A ±J spin glass on the triangular lattice, repeating every 16 sites

The infinite triangular lattice consists of the integer points (x, y), with metric R² = x² + xy + y². Spins σ = ±1 have H = −Σ J σσ′, with bonds on the pairs at R² = 1. The couplings have periods (4,0) and (0,4). Counting x from 0 along each row, the rows y = 0 to 3 of a cell are abcd, efgh, ijkl, mnop. Two letters name a bond, which may cross into the next cell. Unless listed, J = 1.

Sample 1: J = −1 on ab, ad, ah, an, bc, bn, cd, cg, co, dg, ei, fg, fj, gk, hl, im, kl, ko, lp, mn, mp.
Sample 2: J = −1 on bn, co, cp, dg, dh, eh, ip, jk, kl, lp, op.
Sample 3: J = −1 on ab, bc, bf, cd, cp, dh, dp, ei, fi, gj, jm, jn, ko, no, op.
Sample 4: J = −1 on bo, cp, fi, gk, hk, ip, ko, lp.

Bound each sample's ground-state energy per cell, E₀, over all configurations of the infinite lattice.

Per cell, E = −S + 2W, where S is the sum of the strengths |J|, and W is that sum over the broken (positive) terms. A loop with a negative product of J is frustrated: it must break a bond. If such loops are weighted so that those through each term add to at most its strength, their total weight is at most W. Those tried here repeat no letter, and loops must close in the infinite lattice.

Sample 1 has S = 48. Its shortest candidates have 3 terms (abe, abn, adm, aeh, bcf, bno, cdg, cdp, cop, dgh, dmp, efi, ehl, eil, fij, ghk, gjk, ijm, ilp, jmn, kno, lop), and the best weights give W ≥ 12. Breaking ab, ah, bc, cp, dg, dm, el, fi, gk, jm, lp, no in every cell would pay for these, but gives adhe no break. Allowing up to 4, 5 terms (48, 84 candidates) gives 25/2, 13.
The certificate puts weight 1 on aeh, abn, adm, cdp, dgh, eil, fij, gjk, jmn, kno, lop, bfco, bcgfe. So E₀ ≥ −48 + 2·13 = −22.
Setting σ = +1 only on d, g, h, j, k, m, n breaks ab, am, bc, co, dg, dp, eh, ei, gk, ij, lp, mn, no, so W = 13 and E₀ = −22. The shortest loops proved 92% of W. A ground state can break terms with spare strength only at zero density, and here these are hk, hl, im, ip, kl, mp.

Sample 2 has S = 48. Its shortest candidates have 3 terms (abn, adh, aeh, bco, bno, cdg, cdp, cop, ehl, gjk, hkl, imp, jkn, klo), and the best weights give W ≥ 8. Breaking ah, bn, cd, co, el, im, jk, kl in every cell would pay for these, but gives ehli no break. Allowing up to 4, 5 terms (36, 80 candidates) gives 17/2, 9.
The certificate puts weight 1 on abn, adh, bco, cdg, ehl, gjk, klo, ilpm, dmjip. So E₀ ≥ −48 + 2·9 = −30.
Setting σ = +1 only on d, p breaks ad, bn, cd, co, dm, eh, jk, kl, mp, so W = 9 and E₀ = −30. The shortest loops proved 89% of W. Strength is spare on ae, am, be, bf, cf, cp, ef, ei, fg, fi, fj, gh, hk, jn, kn, mn, no, op.

Sample 3 has S = 48. Its shortest candidates have 3 terms (abe, abn, adh, bco, bef, bno, cdg, cdp, dgh, dmp, eil, fgj, fij, gjk, ijm, jkn, klo, lop), and the best weights give W ≥ 11.
The certificate puts weight 1 on abn, adh, bef, bco, cdg, dmp, eil, fgj, ijm, jkn, klo. So E₀ ≥ −48 + 2·11 = −26.
Setting σ = +1 only on c, f, j, o breaks ab, bo, cg, dh, dp, ef, ei, fg, ij, jk, lo, so W = 11 and E₀ = −26. Strength is spare on ae, am, cf, cp, eh, fi, gh, gk, hk, hl, ip, lp, mn, no, op.

Sample 4 has S = 48. Its shortest candidates have 3 terms (bco, bno, cdp, cop, efi, fij, gjk, hkl, imp, klo, kno, lop), and the best weights give W ≥ 8.
The certificate puts weight 1 on bco, cdp, efi, gjk, hkl, imp, kno, lop. So E₀ ≥ −48 + 2·8 = −32.
Setting σ = +1 on the whole cell breaks bo, cp, fi, gk, hk, ip, ko, lp, so W = 8 and E₀ = −32. Strength is spare on ab, ad, ae, ah, am, an, be, bf, bn, cf, cg, dg, dh, dm, eh, el, fg, fj, gh, ij, il, jm, jn, mn.

All this took 0.3 s, with the cell's loops already listed.